Moment hierarchy for the spin-1/2 anisotropic XY model on a modulated body-centred cubic lattice, J = (0.5, −0.6, 0.4, −1), η = 0.5

Spins 1/2 with Pauli matrices X, Y, Z sit on an infinite body-centred cubic lattice with a periodic pattern of couplings. Its 3D cell has four sites (A1, A2, B1, B2), and B1(−1,−1,0) is B1 shifted by (−1,−1,0) cells. Each cell's 16 bonds form four symmetry classes:
class 1, J₁ = 0.5: A1–B1(−1,−1,0), A1–B2(−1,0,1), A2–B1, A2–B2 (making chains)
class 2, J₂ = −0.6: A1–B1, A1–B2, A2–B1(−1,0,−1), A2–B2(−1,1,0) (making chains)
class 3, J₃ = 0.4: A1–B1(0,−1,0), A1–B2(0,0,1), A2–B1(−1,0,0), A2–B2(−1,0,0) (making chains)
class 4, J₄ = −1: A1–B1(−1,0,0), A1–B2(−1,0,0), A2–B1(0,0,−1), A2–B2(0,1,0) (making chains)
H = Σ J (XᵢXⱼ + η YᵢYⱼ) counts each bond once, with η = 0.5. Bound the ground-state energy per site, e.

Bounds and proved ranges are rounded outwards (lower ends down, upper ends up). Gaps and percentages come from the printed numbers.

Let x₁, x₂, x₃, x₄ be the means of ⟨XX⟩ over each class and y₁, y₂, y₃, y₄ those of ⟨YY⟩ over each class. Then e = 0.5 x₁ − 0.6 x₂ + 0.4 x₃ − x₄ + 0.25 y₁ − 0.3 y₂ + 0.2 y₃ − 0.5 y₄. Squares give a first bound. Products are symmetrized, so that anticommuting strings cancel, and a string outside H is bounded by ±1.
Call A1 site 0 and B1(−1,−1,0), B2(−1,0,1), B1, B2, B1(0,−1,0), B2(0,0,1), B1(−1,0,0), B2(−1,0,0) sites 1 to 8, with T₁ = X₀X₁+X₀X₂, T₂ = X₀X₃+X₀X₄, T₃ = X₀X₅+X₀X₆, T₄ = X₀X₇+X₀X₈, T₅ = Y₀Y₁+Y₀Y₂, T₆ = Y₀Y₃+Y₀Y₄, T₇ = Y₀Y₅+Y₀Y₆ and T₈ = Y₀Y₇+Y₀Y₈. For V = −5.52 − 0.49 T₁ + 0.59 T₂ − 0.39 T₃ + T₄ − 0.25 T₅ + 0.3 T₆ − 0.2 T₇ + 0.49 T₈,
  0 ≤ V² = 30.4704 + 5.4096 T₁ − 6.5136 T₂ + 4.3056 T₃ − 11.04 T₄ + 2.76 T₅ − 3.312 T₆ + 2.208 T₇ − 5.4096 T₈ + 0.2401 T₁² − 0.5782 T₁T₂ + 0.3822 T₁T₃ − 0.98 T₁T₄ + 0.245 T₁T₅ − 0.294 T₁T₆ + 0.196 T₁T₇ − 0.4802 T₁T₈ + 0.3481 T₂² − 0.4602 T₂T₃ + 1.18 T₂T₄ − 0.295 T₂T₅ + 0.354 T₂T₆ − 0.236 T₂T₇ + 0.5782 T₂T₈ + 0.1521 T₃² − 0.78 T₃T₄ + 0.195 T₃T₅ − 0.234 T₃T₆ + 0.156 T₃T₇ − 0.3822 T₃T₈ + T₄² − 0.5 T₄T₅ + 0.6 T₄T₆ − 0.4 T₄T₇ + 0.98 T₄T₈ + 0.0625 T₅² − 0.15 T₅T₆ + 0.1 T₅T₇ − 0.245 T₅T₈ + 0.09 T₆² − 0.12 T₆T₇ + 0.294 T₆T₈ + 0.04 T₇² − 0.196 T₇T₈ + 0.2401 T₈².
On average T₁ = 2x₁, T₂ = 2x₂, T₃ = 2x₃, T₄ = 2x₄, T₅ = 2y₁, T₆ = 2y₂, T₇ = 2y₃, T₈ = 2y₄, T₁² ≤ 4, T₁T₂ ≥ −4, T₁T₃ ≤ 4, T₁T₄ ≥ −4, T₁T₅ ≤ 2, T₁T₆ = 0, T₁T₇ = 0, T₁T₈ = 0, T₂² ≤ 4, T₂T₃ ≥ −4, T₂T₄ ≤ 4, T₂T₅ = 0, T₂T₆ ≤ 2, T₂T₇ = 0, T₂T₈ = 0, T₃² ≤ 4, T₃T₄ ≥ −4, T₃T₅ = 0, T₃T₆ = 0, T₃T₇ ≤ 2, T₃T₈ = 0, T₄² ≤ 4, T₄T₅ = 0, T₄T₆ = 0, T₄T₇ = 0, T₄T₈ ≤ 2, T₅² ≤ 4, T₅T₆ ≥ −4, T₅T₇ ≤ 4, T₅T₈ ≥ −4, T₆² ≤ 4, T₆T₇ ≥ −4, T₆T₈ ≤ 4, T₇² ≤ 4, T₇T₈ ≥ −4 and T₈² ≤ 4, so 10.8192 x₁ − 13.0272 x₂ + 8.6112 x₃ − 22.08 x₄ + 5.52 y₁ − 6.624 y₂ + 4.416 y₃ − 10.8192 y₄ ≥ −64.4944.
Multiplying by 0.04529 gives e ≥ −2.92096 + R, with the remainder R = 0.01 x₁ − 0.01 x₂ + 0.01 x₃ + 0.000004 x₄ − 0.0000008 y₁ + 0.000001 y₂ − 0.0000007 y₃ − 0.01 y₄ (rounded away from zero). Since x₁ ≥ −1, x₂ ≤ 1, x₃ ≥ −1, x₄ ≥ −1, y₁ ≤ 1, y₂ ≥ −1, y₃ ≤ 1 and y₄ ≤ 1, R ≥ −0.04001. So e ≥ −2.9610.

Any state bounds e from above. These repeat a unit along the given cell vectors, perhaps with commuting or disjoint gates on top, so that interval arithmetic can evaluate them on the infinite lattice.
optimized unit | repeated by | e ≤
eight unentangled spins | (1,0,0) (0,1,1) (0,1,−1) | −2.5 + 10⁻⁶
eight spins with 32 commuting gates exp(−iθSᶻSᶻ), one a bond, in local axes | (1,0,0) (0,1,1) (0,1,−1) | −2.5262
one 16-site cluster | (2,0,0) (1,1,1) (0,1,−1) | −2.5162
one 16-site cluster joined by four 4-site gates | (2,0,0) (0,1,1) (0,1,−1) | −2.5226

The matrix ⟨P†Q⟩ over any list of operators is positive semidefinite in every state. A ground state averaged over symmetries keeps its energy, so entries can be equated under translations and 4 point operations, and many vanish or coincide by spin symmetries and time reversal. Optimizing over the remaining entries, or moments, is a semidefinite program, whose dual certificate is verified in interval arithmetic. Lists are centred on A1 and B1, with 1 included, and reach is the sum of an operator's sites' distances from the centre, in bonds. For example, with A1, B1(−1,−1,0), B1, B1(0,−1,0) as sites 0 to 3, the matrix's real part includes
P \ Q | X₀ | X₁ | X₂ | iZ₀Y₂ | iZ₀Y₃
X₀ | 1 | x₁ | x₂ | y₂ | y₃
X₁ | x₁ | 1 | ⟨X₁X₂⟩ | 0 | 0
X₂ | x₂ | ⟨X₁X₂⟩ | 1 | −⟨Z₀Z₂⟩ | 0
iZ₀Y₂ | y₂ | 0 | −⟨Z₀Z₂⟩ | 1 | ⟨Y₂Y₃⟩
iZ₀Y₃ | y₃ | 0 | 0 | ⟨Y₂Y₃⟩ | 1

rung | operators added (how many at each centre) | moments | e ≥ | relative gap to −2.5262 | seconds
1 | X, Y, Z to reach 1 (27+27); H's own bond strings to reach 1 (16+16) | 66 | −2.7951 | 11% | <0.1
2 | X, Y, Z to reach 3 (273+273) | 918 | −2.7951 | 11% | 0.8
3 | other Pauli strings on bonds to reach 1 (56+56) | 918 | −2.5304 | 0.17% | 2
4 | X, Y, Z to reach 4 (567+567) | 1992 | −2.5295 | 0.13% | 14

Starting from rung 3's −2.5304, each group of operators is either dropped or extended by one shell:
operators | e ≥ if dropped | next reach (how many) | moments | e ≥ if extended
X, Y, Z | −2.5547 | 4 (567+567) | 1992 | −2.5295
H's own bond strings | −2.5304 | not run | – | –
other Pauli strings on bonds | −2.7951 | not run | – | –
Dropping other Pauli strings on bonds costs most, 0.2647 or 6302% of that rung's gap.

Rung 4 raises the −2.9610 worked out above to −2.5295, with a separate certificate that isn't printed. So −2.5295 ≤ e ≤ −2.5262, which is 0.0262 to 0.0295 below the unentangled state's −2.5. Diagonalizing 16 sites with periods (2,0,0) (0,1,1) (0,1,−1) gives an uncertified −2.5284. Minimizing and maximizing a mean under rung 3 and e ≤ −2.5262 bounds it too.
symmetry-averaged mean | rung 4, uncertified | best trial state | proved range
x₁ | −0.986 | −0.988 | −0.995 to −0.969
x₂ | 0.986 | 0.989 | 0.971 to 0.995
x₃ | −0.985 | −0.988 | not run
x₄ | 0.990 | 0.991 | not run
y₁ | −0.034 | −0.027 | not run
y₂ | 0.040 | 0.034 | not run
y₃ | −0.027 | −0.021 | not run
y₄ | 0.071 | 0.062 | 0.038 to 0.109
XX on A1–A2 (2 steps) | −0.985 | not run | −0.995 to −0.965
XX on A1–A1(1,0,0) (2 steps) | 0.985 | not run | 0.966 to 0.995
XX on A1–B1(1,0,0) (3 steps) | 0.984 | not run | 0.962 to 0.995
XX on A1–B1(0,0,1) (3 steps) | −0.984 | not run | not run
XX on A1–A1(2,0,0) (4 steps) | 0.985 | not run | not run

At other values of η, rung 3 and a state with commuting gates, its repeating unit and angles chosen afresh for each row, give these bounds, beside some of the rung's uncertified means:
η | e ≥ | e ≤ | relative gap | y₁ | y₂ | y₃ | y₄ | XX on A1–A2
−0.1 | −2.5012 | −2.5010 | 0.0080% | 0.01 | −0.01 | 0.005 | −0.01 | −1.00
0.1 | −2.5012 | −2.5010 | 0.0080% | −0.01 | 0.01 | −0.005 | 0.01 | −1.00
0.3 | −2.5106 | −2.5094 | 0.048% | −0.02 | 0.02 | −0.02 | 0.04 | −0.99
0.7 | −2.5631 | −2.5511 | 0.47% | −0.06 | 0.07 | −0.05 | 0.11 | −0.96
0.9 | −2.6217 | −2.5838 | 1.5% | −0.15 | 0.17 | −0.14 | 0.22 | −0.88
1.3 | −3.3525 | −3.3300 | 0.68% | −0.95 | 0.95 | −0.95 | 0.96 | −0.05